The best shape of cluster for the t–J model on the honeycomb lattice at n = 7/8

Spin-½ electrons move on an infinite two-dimensional lattice with sites A and B in each cell, and the operators c are projected so that no site is doubly occupied. Each cell's bonds, with the far end's cell offset in brackets, are A–B, B–A(1,0), B–A(0,1). Each site has three bonds.

  H = Σ_bonds [−t T_ij + J(S_i·S_j − (1/4) n_i n_j)],

with T_ij = Σ_σ (c†_iσ c_jσ + h.c.), n_i = n_i↑ + n_i↓ and S_i the spin at i. Here t = 1 and J = 0.4. There are n = 7/8 electrons per site, or 7/4 per cell, and e is the ground-state energy per site.

Which of these clusters of six sites gives the highest lower bound on e? Sites are named by position, so B10 is site B of cell (1,0).
  (a) A00 B00 A01 B01 B10 A11
  (b) A00 B00 A01 B01 A10 A11
  (c) A00 B00 A01 B01 A10 B10
  (d) A01 B01 A02 B10 A11 B11
  (e) B00 A01 B01 A10 B10 A11

Bounds are rounded outwards (lower ones down, upper ones up). Gaps come from the printed numbers.

Averaging a ground state over the lattice's symmetries keeps its energy and gives equivalent terms equal means. All sites are equivalent. So if a cluster operator h has the same total coefficient, for each type of term, as one cell of H − μ Σ n_i, then 2e − 1.75μ = ⟨h⟩, which is at least the lowest level λ of h over all sectors of particle number and Sᶻ. Each bound has its own best μ, and a cluster's means refer to a mixture of the lowest states of h with the right density. A cell has three bonds, so with the sites numbered as listed, equal weights are:
cluster | bonds | shape | weight of a bond | of a site
(a) | 12 23 34 46 56 | path | 3/5 | 1/3
(b) | 12 23 25 34 46 | tree | 3/5 | 1/3
(c) | 12 23 25 34 56 | tree | 3/5 | 1/3
(d) | 12 23 25 45 56 | tree | 3/5 | 1/3
(e) | 12 14 23 36 45 56 | 6-ring | 1/2 | 1/3

Upper bounds come from trial states. Uncorrelated sites, filled at random, have energy −147/1280. A Fermi sea with one fixed spin direction on each site in a tripled cell (a net spin of 0.10 per site, densities that differ by up to 0.40 on equivalent sites) gives e ≤ −0.4185. Separate strips holding 11/12 of the bonds, in matrix-product states of bond dimension 120, give e ≤ −0.5445. A gap is the distance from a lower bound to −0.5445, relative to the energy −147/1280 + 0.5445 ≈ 0.4297 gained over the uncorrelated sites.

Each bound is at its best μ. N lists the particle numbers in one optimal mixture, with uncertified probabilities.
cluster | equal weights | optimized weights | gap | N | seconds
(a) | −0.7274 | −0.6993 | 36% | 5 (0.75), 6 (0.25) | 0.1
(b) | −0.7111 | −0.6550 | 26% | 5 (0.75), 6 (0.25) | 0.1
(c) | −0.7329 | −0.6531 | 25% | 5 (0.75), 6 (0.25) | 0.1
(d) | −0.6909 | −0.6444 | 23% | 5 (0.75), 6 (0.25) | <0.1
(e) | −0.6643 | −0.6643 | 28% | 5 (0.75), 6 (0.25) | <0.1

Cluster (d) is best after optimization, while with equal weights (e) is best. More bonds do not settle it: (e) has 6, against 5 in (d). Reweighting helps (c) most, by 0.0798.

The weights of (a), at μ = 2.15, round to
  h = −0.97(T_12 + T_56)/2 − 0.99(T_23 + T_46)/2 − 1.04 T_34 + 0.24(S_1·S_2 + S_5·S_6)/2 + 0.6(S_2·S_3 + S_4·S_6)/2 + 0.36 S_3·S_4 + 0.27(n_1 n_2 + n_5 n_6)/2 − 0.29(n_2 n_3 + n_4 n_6)/2 − 0.28 n_3 n_4 − 1.14(n_1 + n_5)/2 − 1.56(n_2 + n_6)/2 − 1.6(n_3 + n_4)/2.
With 0, 1, 2, … electrons the lowest levels are about 0.00, −2.06, −3.46, −4.57, −5.03, −5.161, −5.161. The proved minimum gives e ≥ [−5.1613 + 2.15 × 1.75]/2 = −0.6994. A separate certificate, not shown, has less rounded coefficients, and its own minimum over all particle numbers gives −0.6993.

The weights of (c), at μ = 2.02, round to
  h = −0.74 T_12 − 1.72(T_23 + T_25)/2 − 0.54(T_34 + T_56)/2 + 0.41 S_1·S_2 + 0.79(S_2·S_3 + S_2·S_5)/2 − 0.24 n_1 n_2 − 0.47(n_2 n_3 + n_2 n_5)/2 + 0.41(n_3 n_4 + n_5 n_6)/2 − 0.24 n_1 − 1.17 n_2 − 1.74(n_3 + n_5)/2 − 0.89(n_4 + n_6)/2.
The levels are about 0.00, −2.41, −3.75, −4.45, −4.75, −4.842, −4.840. The proved minimum gives e ≥ [−4.8416 + 2.02 × 1.75]/2 = −0.6533. A separate certificate with less rounded coefficients gives −0.6531.

For (d), at μ = 1.95, h is the sum over rows of the coefficient times the average of the operators.
operators | equal share | mean at equal shares (uncertified) | optimized coefficient, rounded
T_ij, total −3:
  T_12, T_23, T_45, T_56 | 4/5 | 0.26 | −2.17
  T_25 | 1/5 | 0.40 | −0.83
S_i·S_j, total 1.2:
  S_1·S_2, S_2·S_3, S_4·S_5, S_5·S_6 | 4/5 | −0.30 | 0.76
  S_2·S_5 | 1/5 | −0.12 | 0.44
n_i n_j, total −0.3:
  n_1 n_2, n_2 n_3, n_4 n_5, n_5 n_6 | 4/5 | 0.71 | 0.4
  n_2 n_5 | 1/5 | 0.57 | −0.7
n_i, total −3.9:
  n_1, n_3, n_4, n_6 | 2/3 | 0.92 | −1.96
  n_2, n_5 | 1/3 | 0.79 | −1.94
The levels are about 0.00, −2.15, −3.74, −4.19, −4.63, −4.701, −4.701. The proved minimum gives e ≥ [−4.7014 + 1.95 × 1.75]/2 ≥ −0.6445. A separate certificate with less rounded coefficients gives −0.6444. Equal weights let ⟨S_2·S_5⟩ exceed ⟨S_1·S_2⟩ by 0.18, and the optimum brings both to about −0.28.

The gap 0.0999 of (d) splits among the terms of H by the difference of their uncertified means:
term | coefficient per site | mean in the bound | in the best trial state | part of the gap
T_ij | −1.5 | 0.2408 | 0.1988 | 0.063
S_i·S_j | 0.6 | −0.2843 | −0.2216 | 0.038
n_i n_j | −0.15 | 0.7500 | 0.7559 | −0.001

Two shapes can share H, each adding its own λ. Pairing (d) with (a), (b), (c) or (e) gains nothing at this precision.

Result: −0.6444 ≤ e ≤ −0.5445, a gap of 23%. The lower bound comes from the separate certificate for cluster (d). The best mean-field energy found, −0.4185, is too high by 0.1260 to 0.2259.

With J tripled, the optimized bounds become (a) −1.3541, (b) −1.2503, (c) −1.2509, (d) −1.2325 and (e) −1.2830, so the lead is unchanged.